Six protons and six neutrons in the 0f7/2 shell with an attraction in J = 6 pairs alone: bounds on the lowest I = 3, T = 0 level

Six protons and six neutrons occupy one j = 7/2 orbit, a finite basis of 16 states. In MeV,
H = −n₆,
where n_J counts the pairs of angular momentum J = 0, …, 7 (isospin 1 for even J, 0 for odd). The lowest level thus has as many J = 6 pairs as its quantum numbers permit. Bound E, the lowest of the two levels with total spin I = 3 and isospin T = 0.

After allowing for any numerical error, bounds are rounded outwards (lower ones down, upper ones up). Gaps and percentages come from the printed numbers.

⟨H⟩ depends only on the mean n_J ≥ 0, so minimizing it under any conditions that every state obeys bounds E from below. There are 12·11/2 = 66 pairs, so E ≥ 66·(−1) = −66. Written as a sum over pairs, T² fixes Y = n₀ + n₂ + n₄ + n₆ at T(T + 1)/2 + 3·12·10/8 = 45. Likewise I² fixes X = 2 n₁ + 6 n₂ + 12 n₃ + 20 n₄ + 30 n₅ + 42 n₆ + 56 n₇ at I(I + 1) + 12·10·j(j + 1) = 12 + 1890 = 1902. These sum rules give −44.286, at n₀ = 5/7, n₁ = 21 and n₆ = 310/7.

The square of the rank-k multipole operator (k = 2, …, 7) can't be negative. Recoupled into pairs, it is G_k = 12 + 2 Σ R_k(J) n_J ≥ 0, with R_k(J) = −8(−1)^J{7/2 7/2 J; 7/2 7/2 k} (a 6j symbol). The isovector one (k ≥ 1) is G′_k = 36 + 2 (Σ_(J even) − 3 Σ_(J odd)) R_k(J) n_J ≥ 0. The four holes form pairs too. In a channel of w = 2J + 1 (singlet) or 3(2J + 1) (triplet) states, reordering the operators counts h_J = n_J + w(1 − 2·12/16) ≥ 0 of them, so n₀ ≥ 3/2, n₁ ≥ 3/2, n₂ ≥ 15/2, n₃ ≥ 7/2, n₄ ≥ 27/2, n₅ ≥ 11/2, n₆ ≥ 39/2 and n₇ ≥ 15/2. The SO(5) quasi-spin Casimir gives n₀ = [(12 − v)(10 − v)/4 + t(t + 1)]/8 at seniority v and reduced isospin t. State counting allows (v, t) = (4, 0), so n₀ = 3/2.

Of these 22 inequalities the minimum violates 13. Each step imposes the violated one that raises the bound most. Only the closest runners-up are named.
1. Imposing n₄ ≥ 27/2 gives E ≥ −31.500, at n₃ = 107/6, n₄ = 27/2, n₅ = 19/6 and n₆ = 63/2. In its place, n₇ ≥ 15/2 would give −34.643, G₃ (which was −61) would give −35.061 and n₂ ≥ 15/2 would give −37.500.
2. Imposing n₂ ≥ 15/2 gives E ≥ −24.000, at n₂ = 15/2, n₃ = 17/6, n₄ = 27/2, n₅ = 109/6 and n₆ = 24. In its place, n₇ ≥ 15/2 would give −28.215, n₀ ≥ 3/2 would give −30.000 and G₅ (which was −6.0) would give −30.650.
3. Imposing n₀ ≥ 3/2 gives E ≥ −22.500, at n₀ = 3/2, n₂ = 15/2, n₄ = 27/2, n₅ = 267/13, n₆ = 45/2 and n₇ = 6/13. In its place, n₁ ≥ 3/2 would give no gain.
4. Imposing n₁ ≥ 3/2 gains nothing, but moves the minimum to n₀ = 3/2, n₁ = 3/2, n₂ = 15/2, n₄ = 27/2, n₅ = 453/26, n₆ = 45/2 and n₇ = 27/13.
5. Imposing n₃ ≥ 7/2 gains nothing, but moves the minimum to n₀ = 3/2, n₁ = 3/2, n₂ = 15/2, n₃ = 7/2, n₄ = 27/2, n₅ = 23/2, n₆ = 45/2 and n₇ = 9/2.
6. Imposing n₇ ≥ 15/2 gains nothing, but moves the minimum to n₀ = 3/2, n₁ = 3/2, n₂ = 15/2, n₃ = 47/6, n₄ = 27/2, n₅ = 25/6, n₆ = 45/2 and n₇ = 15/2.
7. Imposing n₅ ≥ 11/2 gains nothing, but moves the minimum to n₀ = 3/2, n₁ = 39/10, n₂ = 15/2, n₃ = 41/10, n₄ = 27/2, n₅ = 11/2, n₆ = 45/2 and n₇ = 15/2.
8. G₃ = 12 − (462 n₀ + 286 n₁ + 22 n₂ − 186 n₃ − 202 n₄ + 6 n₅ + 238 n₆ − 98 n₇)/231 is −1.58 there. Imposing G₃ ≥ 0 gives E ≥ −22.310, at n₀ = 3/2, n₁ = 45/14, n₂ = 323/42, n₃ = 67/14, n₄ = 27/2, n₅ = 11/2, n₆ = 937/42 and n₇ = 15/2. In its place, G′₂ (which was −1.8) would give −22.417.
Now all 22 hold, and n₂ ≥ 15/2, n₁ ≥ 3/2 and n₃ ≥ 7/2 are no longer tight. The linear program's multipliers give a certificate, in which no term after the first is negative in this sector. Using Σ n_J = 66,
H = −937/42 + (13/57) h₄ + (14/171) h₀ + (451/399) h₇ + (31/57) h₅ + (55/456) G₃ − (47/1197) (Y − 45) − (59/2394) (X − 1902) ≥ −937/42.
Leaving out one group at a time, the linear program falls to −24.205 without the hole pairs and to −22.399 without the odd-rank G_k, and can spare seniority, the G′_k or the even-rank G_k.

Trial states in this sector bound E from above. One of greatest G₂, with n_J ≈ 1.50, 2.04, 8.70, 4.08, 15.00, 6.46, 19.80, 8.42, gives E ≤ −19.799. The best I = 3, T = 0 vector in 56 determinants (0.1 s), with n_J ≈ 1.50, 2.22, 7.50, 4.95, 15.00, 6.28, 21.00, 7.55, gives E ≤ −20.999. The best vector's excess of 1.311 MeV over −22.310 comes from the certificate's terms (multiplier times value in the unrounded state), led by (55/456)·4.04 for G₃ (37%), (31/57)·0.778 for h₅ (32%), (13/57)·1.50 for h₄ (26%) and (451/399)·0.0505 for h₇ (4%). The other 1% is rounding.

For O of the form a†a†a† (T1) or a†a†a (T2), the three-body terms of O†O + OO† ≥ 0 cancel, which leaves 37 matrix conditions on the n_J, of size ≤ 8. Step 8 violates eleven, above all T2 at rank 1/2 and isospin 1/2. That one implies −109 n₀ − 66 n₁ − 10 n₂ + 68 n₃ + 124 n₄ + 8 n₅ − 86 n₆ + 37 n₇ ≥ 0, where step 8 has −50, and this cut alone gives −22.220. With all 37, a minimum (uncertified) has n_J ≈ 1.50, 2.72, 7.84, 5.03, 13.67, 5.74, 21.98, 7.50.
conditions | E ≥ | gap | time
sum rules | −44.286 | 2329% | <1 ms
linear program | −22.310 | 131% | 3 ms
+ T1 | −22.310 | 131% | 30 ms
+ T2 | −21.985 | 99% | 80 ms
Gaps to the upper bound are shares of the 1 MeV spread of the pair energies. So −21.985 ≤ E ≤ −20.999 MeV, with the lower bound from the T2 row, whose own certificate isn't printed.

Nearby spins have these numbers of levels, two lower bounds and upper bound.
I | levels | linear program | + T1, T2 | E ≤
0 | 3 | −22.014 | −21.732 | −21.416
2 | 4 | −22.162 | −21.861 | −21.587
3 | 2 | −22.310 | −21.985 | −20.999
4 | 5 | −22.500 | −22.161 | −21.693
5 | 2 | −22.500 | −22.324 | −20.999
6 | 5 | −22.500 | −22.408 | −21.979
7 | 2 | −22.500 | −22.491 | −20.999
8 | 3 | −22.500 | −22.500 | −21.791
A further trial vector, of unrestricted spin, puts the lowest T = 0 level at or below −22.499. Run on all 11 possible spins, listed or not, the linear program leaves 4 ≤ I ≤ 12 for it, the least bound among the rest being −22.310 at I = 3. Adding T1 and T2 leaves 8 ≤ I ≤ 12, the least bound among the rest being −22.491 at I = 7.